3-state Potts model on the tetragonal hyperhoneycomb net, with J₁, J₁′, J₂, J₂′ and J₂″

The infinite tetragonal hyperhoneycomb net has sites (0,1,−1), (0,0,0), (0,0,2), (1,0,3), repeated with periods (2,0,0), (0,2,0) and (1,1,6), with metric R² = 3x² + 3y² + z². Each site has one of 3 colours s, and H = Σ J δ(sᵢ, sⱼ), counting each pair once, with couplings labelled by symmetry class.

class | R² | example | pairs per site
1 | 4 | (0,1,−1) to (0,0,0), Δz = ±1 | 1
1′ | 4 | (0,0,0) to (0,0,2), Δz = ±2 | 1/2
2 | 12 | (0,0,0) to (1,0,3), Δz = ±3 | 2
2′ | 12 | (0,0,0) to (0,2,0), ends share 1 class-1 neighbour | 1
2″ | 12 | (0,0,0) to (2,0,0) | 1

Bound the ground-state energy per site, E₀, for (J₁, J₁′, J₂, J₂′, J₂″) = (10, −10, −3, −2, 2), (3, 3, 1, −1, 1) and (−12, 5, 3, −5, 7).

With spatial averages P = ⟨δ(sᵢ, sⱼ)⟩, the energy per site is E = J₁P₁ + (1/2)J₁′P₁′ + 2J₂P₂ + J₂′P₂′ + J₂″P₂″. An inequality that holds in every state of a small cluster can be averaged over all the cluster's symmetry images. That makes it a linear constraint on these moments in any configuration, periodic or not. Below, a, b, c, … are the values on a cluster's sites, in order, and brackets give the classes of their pairs. Each step adds a constraint that the last optimum violates, and minimizes E again. The steps were picked from a wider search, with the final certificate known.

For (10, −10, −3, −2, 2), E = 10P₁ − 5P₁′ − 6P₂ − 2P₂′ + 2P₂″. Term by term, E ≥ −13 at the moments (P₁, P₁′, P₂, P₂′, P₂″) = (0, 1, 1, 1, 0).
On the triangle a (0,1,−1), b (0,0,0), c (0,0,2) [ab in class 1; bc in 1′; ac in 2], weights 1, 1, −1 give ⟨Σ N²⟩ = 3 + 2P₁ − 2P₁′ − 2P₂ ≥ 1, or L₁ = 1 + P₁ − P₁′ − P₂ ≥ 0. Here N is the total weight of the sites of one colour, and 3 integers with a given sum have the least Σ N² when as equal as possible. It was −1 at the last optimum; now linear programming gives E ≥ −8 at (0, 0, 1, 1, 0).
On the equilateral triangle a (0,0,0), b (2,0,0), c (1,0,3) [ac, bc in 2; ab in 2″], weights 1, 1, −1 give ⟨Σ N²⟩ = 3 − 4P₂ + 2P₂″ ≥ 1, or L₂ = 1 − 2P₂ + P₂″ ≥ 0. It was −1; now E ≥ −15/2 at (0, 1/2, 1/2, 1, 0).
The certificate is E + 15/2 = 5L₁ + (1/2)L₂ + 5P₁ + 2(1 − P₂′) + (3/2)P₂″, in which no term is negative. From above, a search of periodic cells suggests colour 1 at (2,1,−1), (0,0,0), (0,2,0), (0,0,2), (2,0,2), (1,2,3), (3,2,3), (3,0,5); otherwise colour 2, with periods (1,1,6), (4,0,0), (0,4,0) (16-site cell). Per cell 0 of 16, 4 of 8, 16 of 32, 16 of 16 and 0 of 16 pairs are alike, which matches the optimum, so E₀ = −15/2.
Relative to the ordering energy (a uniformly random configuration’s energy minus this one’s), −1/3 + 15/2 = 43/6, the gap went 77%, 7.0%, 0, and dropping one constraint reopens it to 49% (L₁) or 7.0% (L₂). For general couplings the multipliers are −J₁′/2 on L₁, (J₁′ − 4J₂)/4 on L₂, (2J₁ + J₁′)/2 on P₁, −J₂′ on (1 − P₂′) and (4J₂ + 4J₂″ − J₁′)/4 on P₂″. Varying J₂″ alone, the proof holds for J₂″ ≥ 1/2. Below 1/2 the structure is beaten by colour 1 where z ≡ 0 mod 3; otherwise colour 2 (4-site cell), with moments (0, 0, 1, 1, 1).

For (3, 3, 1, −1, 1), E = 3P₁ + (3/2)P₁′ + 2P₂ − P₂′ + P₂″. With L₁ and L₂, E ≥ −1 at (0, 0, 0, 1, 0).
On a (0,1,−1), b (0,0,0), c (0,2,0), d (0,0,2), e (0,2,2) [ab, ac in 1; bd, ce in 1′; ad, ae in 2; bc in 2′; de in 2″; be, cd in a further class 3, with R² = 16], weights 1, −1, 2, 1, 2 give ⟨Σ N²⟩ = 11 + 2P₁ + 6P₁′ + 6P₂ − 4P₂′ + 4P₂″ ≥ 4+4+1, or L₃ = 1 + P₁ + 3P₁′ + 3P₂ − 2P₂′ + 2P₂″ ≥ 0. It was −1; now E ≥ −1/2 at (0, 0, 0, 1, 1/2).
On (0,0,0), (0,2,0), (0,0,2) [ac in 1′; ab in 2′; bc in 3], weights 1, −1, 1 give ⟨Σ N²⟩ = 3 + 2P₁′ − 2P₂′ − 2P₃ ≥ 1, or 1 + P₁′ − P₂′ − P₃ ≥ 0. On a (0,0,0), b (2,0,0), c (0,0,2), d (1,0,3) [cd in 1; ac in 1′; ad, bd in 2; ab in 2″; bc in 3], unit weights give ⟨Σ N²⟩ = 4 + 2P₁ + 2P₁′ + 4P₂ + 2P₂″ + 2P₃ ≥ 4+1+1, or −1 + P₁ + P₁′ + 2P₂ + P₂″ + P₃ ≥ 0. Adding these two cancels P₃ and leaves L₄ = P₁ + 2P₁′ + 2P₂ − P₂′ + P₂″ ≥ 0. It was −1/2; now E ≥ −1/4 at (0, 1/2, 0, 1, 0).
On (0,0,0), (0,2,0), (1,0,3) [ac in 2; ab in 2′; bc in a further class 5, with R² = 24], weights 1, −1, 1 give ⟨Σ N²⟩ = 3 + 2P₂ − 2P₂′ − 2P₅ ≥ 1, or 1 + P₂ − P₂′ − P₅ ≥ 0. On the tetrahedron a (0,0,0), b (2,0,0), c (1,0,3), d (1,2,3) [ac, bc in 2; ab, cd in 2″; ad, bd in 5], unit weights give ⟨Σ N²⟩ = 4 + 4P₂ + 4P₂″ + 4P₅ ≥ 4+1+1, or −1 + 2P₂ + 2P₂″ + 2P₅ ≥ 0. Adding these two with weights 2 and 1 cancels P₅ and leaves L₅ = 1 + 4P₂ − 2P₂′ + 2P₂″ ≥ 0. It was −1; now E ≥ −1/8 at (0, 1/4, 0, 1, 1/2).
The certificate is E + 1/8 = (3/4)L₄ + (1/8)L₅ + (9/4)P₁. Take colour 1 at (2,1,−1), (0,0,0), (0,2,0), (3,0,5); colour 2 at (0,1,−1), (0,0,2), (2,0,2), (1,2,3), (3,2,3), (1,0,5); otherwise colour 3, with periods (1,1,6), (4,0,0), (0,4,0) (16-site cell). Per cell 0 of 16, 2 of 8, 8 of 32, 16 of 16 and 0 of 16 pairs are alike, and the moments are (0, 1/4, 1/4, 1, 0), so E₀ = −1/8.
Relative to the ordering energy, 13/6 + 1/8 = 55/24, the gap went 38%, 16%, 5.5%, 0, and dropping one constraint reopens it to 16% (L₄) or 5.5% (L₅). The simpler choice of colour 1 where z ≡ 0, 5 mod 9; colour 2 for 2, 6; otherwise colour 3 (12-site cell) has moments (0, 0, 0, 1, 1), so the certificate's nonzero term is L₅ = 1, and it lies (1/8)·1 = 1/8 above the lower bound.

For (−12, 5, 3, −5, 7), E = −12P₁ + (5/2)P₁′ + 6P₂ − 5P₂′ + 7P₂″. With L₁ to L₅, E ≥ −31/2 at (1, 0, 1/4, 1, 0).
On the sites of L₁, weights −1, 1, 1 give ⟨Σ N²⟩ = 3 − 2P₁ + 2P₁′ − 2P₂ ≥ 1, or L₆ = 1 − P₁ + P₁′ − P₂ ≥ 0. It was −1/4; now E ≥ −119/8 at (1, 1/4, 1/4, 1, 0).
The certificate is E + 119/8 = (17/8)L₅ + (5/2)L₆ + (19/2)(1 − P₁) + (3/4)(1 − P₂′) + (11/4)P₂″. Take colour 1 at (0,0,2), (2,0,2), (1,0,3), (3,0,3); colour 2 at (0,1,−1), (0,0,0), (0,2,0), (1,0,5); otherwise colour 3, with periods (1,1,6), (4,0,0), (0,4,0) (16-site cell). Per cell 16 of 16, 2 of 8, 8 of 32, 16 of 16 and 0 of 16 pairs are alike, which matches the optimum, so E₀ = −119/8.
Relative to the ordering energy, −1/2 + 119/8 = 115/8, the gap went 4.3%, 0, and dropping one constraint reopens it to 15% (L₅) or 4.3% (L₆). As P₁′ = 1/4 + (1/4)L₅ + L₆ − (1 − P₁) − (1/2)(1 − P₂′) − (1/2)P₂″, any configuration within ε of E₀ has 1/4 − (2/3)ε ≤ P₁′ ≤ 1/4 + (2/5)ε.

The searches whose results were kept took 0.08 s, with candidate clusters and inequalities already listed.